Ground-state conditions on ⟨X⟩ for the transverse-field Ising ferromagnet on the rhombus-decorated diamond lattice, h = 1.5

Spins 1/2 with Pauli matrices X, Y, Z sit on the infinite diamond lattice with every bond replaced by two paths of two bonds. Its 3D cell has ten sites (A1, A2, B1 to B8), and B7(0,0,−1) is B7 shifted by (0,0,−1) cells. Each cell's 16 bonds are equivalent, with J = −1: A1–B1, A1–B2, A1–B3, A1–B4, A1–B5, A1–B6, A1–B7(0,0,−1), A1–B8(0,1,0), A2–B1, A2–B2, A2–B3(0,−1,0), A2–B4(0,0,1), A2–B5(−1,0,0), A2–B6(−1,0,0), A2–B7, A2–B8.
H = Σ J ZᵢZⱼ − h Σ Xᵢ counts each bond once, with h = 1.5. Bound x(B), the mean of ⟨X⟩ over the B sites, from both sides, for every periodic state that has the least energy per site, e.

Bounds and ranges are rounded outwards (lower ends down, upper ends up). Widths and percentages come from the printed numbers.

Let z be the mean of ⟨ZZ⟩ over the bonds and x(A), x(B) those of ⟨X⟩ over each letter's sites. Then e = −1.6 z − 0.3 x(A) − 1.2 x(B). A ground state is stationary, ⟨[H, O]⟩ = 0 for any local O. It is also stable, ⟨P†[H, P]⟩ ≥ 0, as no local operator P can lower its energy (Bratteli–Kishimoto–Robinson). Both conditions are linear in the state, so they survive averaging over symmetries.

Call B1 site 0 and its neighbours A1, A2 sites 1 to 2. Then
  [H, Z₀]/2i = 1.5 Y₀
  [H, Y₀]/2i = −1.5 Z₀ + X₀Z₁ + X₀Z₂
For P = aZ₀ + ibY₀, stability reads a²(1.5 x(B)) + 2ab(1.5) + b²(1.5 x(B) + 2z) ≥ 0 for all real a and b. So x(B) > 0 and, since |⟨ZZ⟩| ≤ 1, the determinant gives 1.5 x(B)² + 2x(B) ≥ 1.5. That alone proves x(B) ≥ 0.535.
Stationarity of Y₀Z₁, with equivalent strings merged, is
  x(B) + 1.5 ⟨Y₀Y₁⟩ − 1.5 z + ⟨X₀Z₁Z₂⟩ = 0.

Any state bounds e from above. These repeat a unit along the given cell vectors, perhaps with commuting or disjoint gates on top, so that interval arithmetic can evaluate them on the infinite lattice.
optimized unit | repeated by | e ≤
ten unentangled spins | (1,0,0) (0,1,0) (0,0,1) | −2.0348
ten spins with 16 commuting gates exp(−iθSᶻSᶻ), one a bond, in local axes | (1,0,0) (0,1,0) (0,0,1) | −2.0371
one 11-site and one 9-site cluster | (1,0,0) (0,1,2) (0,1,0) | −2.0363
one 10-site cluster joined by two 4-site gates | (1,0,0) (0,1,0) (0,0,1) | −2.0373

The matrix ⟨P†Q⟩ over any list of operators is positive semidefinite in every state. A ground state averaged over symmetries keeps its energy, so entries can be equated under translations and 96 point operations, and many vanish or coincide by spin symmetries and time reversal. Optimizing over the remaining entries, or moments, is a semidefinite program, whose dual certificate is verified in interval arithmetic. Lists are centred on A1 and B1, with 1 included, and reach is the sum of an operator's sites' distances from the centre, in bonds. This positivity uses X, Y, Z to reach 2 (39+48); H's own bond strings to reach 3 (16+16); other Pauli strings on bonds to reach 1 (64+16); products of spins two steps apart to reach 2 (288+126). Stability uses X, Y, Z to reach 3 (111+66); bond strings to reach 1 (72+18). The equations come from those short products O of two listed operators whose commutator needs no new moment. Each row minimizes and maximizes x(B), and also e where no trial energy is assumed.
row | constraints | moments | equations | x(B) | width, of the possible 2 | e | seconds for x(B)
1 | positivity, and e at most the unentangled state's | 410 | 0 | 0.559 to 0.679 | 6.0% | ≥ −2.0401 | 2
2 | positivity, and e at most the best trial state's | 410 | 0 | 0.576 to 0.663 | 4.4% | ≥ −2.0401 | 2
3 | positivity and stationarity, with no trial state | 410 | 21 | −0.931 to 0.931 | 93% | −2.0397 to 2.0397 | 2
4 | row 3, and stability for P on one site | 410 | 21 | 0.610 to 0.909 | 15% | −2.0397 to −1.5356 | 2
5 | row 3, and stability for sums of one-site operators | 492 | 44 | 0.612 to 0.889 | 14% | −2.0397 to −1.6136 | 3
6 | row 5, with bond strings in those sums | 713 | 92 | 0.615 to 0.869 | 13% | −2.0390 to −1.7379 | 5
7 | row 6 without stationarity | 713 | 0 | 0.614 to 0.881 | 13% | −2.0396 to −1.7211 | 4
8 | row 6, and e at most the best trial state's | 713 | 92 | 0.615 to 0.628 | 0.65% | ≥ −2.0390 | 5
9 | row 8 with longer lists | 2921 | 350 | 0.615 to 0.621 | 0.30% | ≥ −2.0380 | 49

Row 9 takes X, Y, Z to reach 4 (147+174); H's own bond strings to reach 7 (64+64); other Pauli strings on bonds to reach 3 (128+128) for positivity and X, Y, Z to reach 4 (147+174); bond strings to reach 3 (144+144) for stability. The trial energy alone (row 2) leaves a window of 0.087, stability and stationarity alone (row 6) leave 0.254, and together (row 8) they leave 0.013. With no wavefunction at all, the conditions prove e ≤ −1.7379, which is weaker than even the unentangled state.

The rows' certificates aren't printed. Row 9 gives the best lower bound on e, and a trial state the best upper one. So −2.0380 ≤ e ≤ −2.0373. Quantum Monte Carlo on 640 sites at temperature 1/10 gives an uncertified −2.0378 ± 0.0005.
The result is 0.615 ≤ x(B) ≤ 0.621, from row 9. The unentangled state has 0.610, which is ruled out, and the best trial state has 0.616. Row 8 also bounds other symmetry-averaged means:
mean | proved range
z | 0.752 to 0.766
x(A) | 0.246 to 0.267
ZZ on A1–A2 (2 steps apart) | 0.918 to 0.936
ZZ on A1–B7 (3 steps apart) | 0.743 to 0.763
ZZ on A1–A1(1,0,0) (4 steps apart) | 0.913 to 0.941

At other fields, row 6 needs no trial state to give:
h | x(B) | e | width of e's range, relative to its lower end
0.5 | 0.243 to 0.735 | −1.6525 to −0.8653 | 48%
1 | 0.451 to 0.803 | −1.8035 to −1.2930 | 28%
2 | 0.742 to 0.916 | −2.3477 to −2.1955 | 6.5%
2.5 | 0.845 to 0.946 | −2.7224 to −2.6629 | 2.2%
3.5 | 0.967 to 0.975 | −3.6247 to −3.6194 | 0.15%